The equation of state of the extended Hubbard model on the stub chain

Spin-½ electrons move on an infinite one-dimensional lattice with sites A, B and C in each cell. Each cell's bonds, with the far end's cell offset in brackets, are of two types:
  α (backbone): A–B, B–A(1), with t = 1
  β (stubs): A–C, with t = 1.5
Coordination numbers are 3 for A, 2 for B, and 1 for C.

  H = Σ_bonds [−t T_ij + V n_i n_j] + Σ_sites U d_i,

with T_ij = Σ_σ (c†_iσ c_jσ + h.c.), n_i = n_i↑ + n_i↓ and d_i = n_i↑ n_i↓. Here V = 3 and U = 5. Let e(n) be the ground-state energy per site at n electrons per site. What do bounds on it prove about the chemical potential, the charge gap at n = 4/3 and phase separation?

Bounds are rounded outwards (lower ones down, upper ones up), the lines' intercepts down and trial values Φ up. Percentages come from the printed numbers.

Lower bounds come from Anderson's argument. In a symmetry-averaged state equivalent terms have equal means, so one cell of H − μ Σ n_i has the same mean as any cluster operator h with the same total coefficient for each type of term. That mean is at least the lowest level of h over all particle numbers. The coefficients are optimized on the sites B0 A1 B1 C1, and then on A0 B0 C0 A1 B1 C1 A2 C2, there with T_ij and S_i·S_j allowed on further pairs (S_i the spin at i), in 8 s a point. Sites are named by position, so B1 is site B of cell 1. Upper bounds are from matrix-product states of bond dimension up to 56. The gap between the two is given relative to the energy that the upper bound gains over uncorrelated sites, filled at random so as to minimize just the on-site terms.

At n = 4/3, with sites numbered from 1 as listed, the coefficients on four sites, at μ = 5.64, round to
  h = −2(T_12 + T_23)/2 − 1.5 T_24 + 5 d_2 + 5(d_1 + d_3)/2 + 5 d_4 + 6(n_1 n_2 + n_2 n_3)/2 + 3 n_2 n_4 − 5.64 n_2 − 5.64(n_1 + n_3)/2 − 5.64 n_4.
With 0, 1, 2, … electrons the lowest levels are about 0.00, −7.38, −11.38, −12.51, −13.384, −13.350, −13.388, −0.55, 17.16. The proved minimum gives e ≥ [−13.3878 + 5.64 × 4]/3 = 3.0574.

The table's other lower bounds, including all those on 8 sites, come from separate certificates that are not shown. Unless stated otherwise, what follows uses the better lower bound in each row. Each certificate holds at every density, as a line of slope μ below e(n).
n | lower bound, 4 sites | lower bound, 8 sites | upper bound | uncorrelated sites | gap | the better bound's line
1/6 | −0.4167 | −0.3956 | −0.3848 | 0.0833 | 2.3% | −0.0761 − 1.917n
1/3 | −0.6723 | −0.6293 | −0.6252 | 0.3333 | 0.43% | −0.4387 − 0.572n
1/2 | −0.6043 | −0.5212 | −0.4981 | 0.7500 | 1.9% | −0.9897 + 0.937n
2/3 | −0.2914 | −0.2671 | −0.2570 | 1.3333 | 0.64% | −2.4078 + 3.211n
5/6 | 0.3876 | 0.4128 | 0.4314 | 2.0833 | 1.1% | −3.3681 + 4.537n
1 | 1.1784 | 1.2012 | 1.2052 | 3.0000 | 0.22% | −4.1648 + 5.366n
4/3 | 3.0574 | 3.0599 | 3.0601 | 7.0000 | 0.0051% | −15.2695 + 13.747n
5/3 | 9.1537 | 9.1982 | 9.1988 | 11.6667 | 0.024% | −26.4735 + 21.403n
11/6 | 13.0387 | 13.0540 | 13.0588 | 14.2500 | 0.40% | −29.8919 + 23.425n
Exactly, e(0) = 0 and e(2) = 17.

Since e is convex, its slopes on either side of n lie between those of any chords to a lower and a higher density. The best chords give:
  n = 1/6: μ ≥ (−0.3956 − 0)/(1/6) ≥ −2.38 and μ ≤ (−0.6252 + 0.3956)/(1/6) ≤ −1.37
  n = 1/3: μ ≥ (−0.6293 + 0.3848)/(1/6) ≥ −1.47 and μ ≤ (−0.4981 + 0.6293)/(1/6) ≤ 0.79
  n = 1/2: μ ≥ (−0.5212 + 0.6252)/(1/6) ≥ 0.62 and μ ≤ (−0.2570 + 0.5212)/(1/6) ≤ 1.59
  n = 2/3: μ ≥ (−0.2671 + 0.4981)/(1/6) ≥ 1.38 and μ ≤ (0.4314 + 0.2671)/(1/6) ≤ 4.20
  n = 5/6: μ ≥ (0.4128 + 0.2570)/(1/6) ≥ 4.01 and μ ≤ (1.2052 − 0.4128)/(1/6) ≤ 4.76
  n = 1: μ ≥ (1.2012 − 0.4314)/(1/6) ≥ 4.61 and μ ≤ (3.0601 − 1.2012)/(1/3) ≤ 5.58
  n = 4/3: μ ≥ (3.0599 − 1.2052)/(1/3) ≥ 5.56 and μ ≤ (9.1988 − 3.0599)/(1/3) ≤ 18.42
  n = 5/3: μ ≥ (9.1982 − 3.0601)/(1/3) ≥ 18.41 and μ ≤ (13.0588 − 9.1982)/(1/6) ≤ 23.17
  n = 11/6: μ ≥ (13.0540 − 9.1988)/(1/6) ≥ 23.13 and μ ≤ (17 − 13.0540)/(1/6) ≤ 23.68
The charge gap at n = 4/3, the jump of the slope, is at most 18.42 − 5.56 = 12.86. Chords cannot show that it is positive.

If two densities coexist, e is linear between them. That rules out these pairs, and any that enclose them:
  0 and 1/3: mixed with weights 1/2 and 1/2, they have energy at least −0.3147, but e(1/6) ≤ −0.3848;
  1/6 and 1/2: mixed with weights 1/2 and 1/2, they have energy at least −0.4584, but e(1/3) ≤ −0.6252;
  1/3 and 2/3: mixed with weights 1/2 and 1/2, they have energy at least −0.4482, but e(1/2) ≤ −0.4981;
  1/2 and 5/6: mixed with weights 1/2 and 1/2, they have energy at least −0.0542, but e(2/3) ≤ −0.2570;
  2/3 and 1: mixed with weights 1/2 and 1/2, they have energy at least 0.4670, but e(5/6) ≤ 0.4314;
  5/6 and 4/3: mixed with weights 2/3 and 1/3, they have energy at least 1.2951, but e(1) ≤ 1.2052;
  1 and 5/3: mixed with weights 1/2 and 1/2, they have energy at least 5.1997, but e(4/3) ≤ 3.0601;
  4/3 and 11/6: mixed with weights 1/3 and 2/3, they have energy at least 9.7226, but e(5/3) ≤ 9.1988;
  5/3 and 2: mixed with weights 1/2 and 1/2, they have energy at least 13.0991, but e(11/6) ≤ 13.0588.

At a given μ the density minimizes e − μn. A line a + sn and a trial value Φ of e − μn then require a + (s − μ)n ≤ Φ.
  At μ = 3 the state with n = 2/3 reaches −2.2570, so n ≥ (−2.2570 + 0.9897)/(0.937 − 3) ≥ 0.61 and n ≤ (−2.2570 + 2.4078)/(3.211 − 3) ≤ 0.72.
  At μ = 8 the state with n = 4/3 reaches −7.6065, so n ≥ (−7.6065 + 4.1648)/(5.366 − 8) ≥ 1.30 and n ≤ (−7.6065 + 15.2695)/(13.747 − 8) ≤ 1.34.
  At μ = 13.5 the state with n = 4/3 reaches −14.9399, so n ≥ (−14.9399 + 4.1648)/(5.366 − 13.5) ≥ 1.32 and n ≤ (−14.9399 + 15.2695)/(13.747 − 13.5) ≤ 1.34.
  At μ = 18.5 the state with n = 5/3 reaches −21.6345, so n ≥ (−21.6345 + 15.2695)/(13.747 − 18.5) ≥ 1.33 and n ≤ (−21.6345 + 26.4735)/(21.403 − 18.5) ≤ 1.67.